A heptomino in the magnetic field B = 2.5

■ ■ ·
■ ■ ■
■ ■ ·

These unit squares have the origin at the picture's lower left corner. Bound the lowest eigenvalue λ₁ of the continuum (−i∇ − A)², with curl A = B and hard walls.

Bounds, including that on |A|, are rounded outwards (lower ones down, upper ones up). Percentages come from the printed bounds.

The flux is 2.5×7/2π = 2.79 quanta. Take A = B(−0.6y + 0.9, 0.4x − 0.4).

hull corner | A/B | squared
(0, 3) | (−0.9, −0.4) | 0.97
(0, 0) | (0.9, −0.4) | 0.97
(2, 0) | (0.9, 0.4) | 0.97
(3, 1) | (0.3, 0.8) | 0.73
(3, 2) | (−0.3, 0.8) | 0.73
(2, 3) | (−0.9, 0.4) | 0.97

So |A| ≤ 0.985B, and by the triangle inequality no √λₙ moves faster than 0.985 per unit of B. If the bound so carried for level n exceeds Ritz value n − 1, Lehmann–Goerisch restores tight lower bounds below n. Each step thus spends at least one level. At B = 0, where Lehmann–Goerisch starts the chain from Liu's bound on a higher level, 3.2770 ≤ λ₁ ≤ 3.2772. Each row carries one bound to the next field, checks it against the Ritz value below it, and encloses λ₁ there.

at the old B | new B | carried bound | Ritz | λ₁
λ₁₇ ≥ 41.68 | 0.26 | (√41.68 − 0.2561)² ≥ 38.43 | λ₁₆ ≤ 38.02 | 3.283 to 3.284
λ₁₆ ≥ 37.78 | 0.34 | (√37.78 − 0.0788)² ≥ 36.81 | λ₁₅ ≤ 36.58 | 3.288 to 3.289
λ₁₅ ≥ 36.23 | 0.48 | (√36.23 − 0.1379)² ≥ 34.58 | λ₁₄ ≤ 34.38 | 3.299 to 3.300
λ₁₄ ≥ 34.25 | 0.78 | (√34.25 − 0.2955)² ≥ 30.87 | λ₁₃ ≤ 30.52 | 3.335 to 3.336
λ₁₃ ≥ 30.50 | 0.82 | (√30.50 − 0.0394)² ≥ 30.06 | λ₁₂ ≤ 29.94 | 3.341 to 3.342
λ₁₂ ≥ 29.83 | 1.08 | (√29.83 − 0.2561)² ≥ 27.09 | λ₁₁ ≤ 26.78 | 3.388 to 3.389
λ₁₁ ≥ 26.72 | 1.28 | (√26.72 − 0.197)² ≥ 24.72 | λ₁₀ ≤ 24.59 | 3.433 to 3.434
λ₁₀ ≥ 24.41 | 1.44 | (√24.41 − 0.1576)² ≥ 22.87 | λ₉ ≤ 22.75 | 3.474 to 3.475
λ₉ ≥ 22.63 | 1.52 | (√22.63 − 0.0788)² ≥ 21.88 | λ₈ ≤ 21.75 | 3.496 to 3.497
λ₈ ≥ 21.72 | 2 | (√21.72 − 0.4728)² ≥ 17.53 | λ₇ ≤ 17.33 | 3.654 to 3.655
λ₇ ≥ 17.31 | 2.12 | (√17.31 − 0.1182)² ≥ 16.34 | λ₆ ≤ 16.12 | 3.700 to 3.701
λ₆ ≥ 16.10 | 2.38 | (√16.10 − 0.2561)² ≥ 14.11 | λ₅ ≤ 13.95 | 3.807 to 3.809
λ₅ ≥ 13.90 | 2.5 | (√13.90 − 0.1182)² ≥ 13.03 | λ₄ ≤ 11.84 | 3.86118 to 3.86141

After 13 steps with 1221 quintic functions (3.6 s), 3.86118 ≤ λ₁ ≤ 3.86141, a width of 0.039% of the magnetic shift, which is about 3.86141 − 3.2770 = 0.58441. Also 6.311 ≤ λ₂ ≤ 6.313 and 9.687 ≤ λ₃ ≤ 9.690. The Landau bound λ₁ ≥ B reaches 65% of λ₁, and the diamagnetic bound, which is the field-free 3.2770, reaches 85%. Uncertified, the field-free state has the position covariance C ≈ [0.160, 0; 0, 0.273], so its shift B² det C/tr C ≈ 0.630 in the best linear gauge is 1.08 times the true one.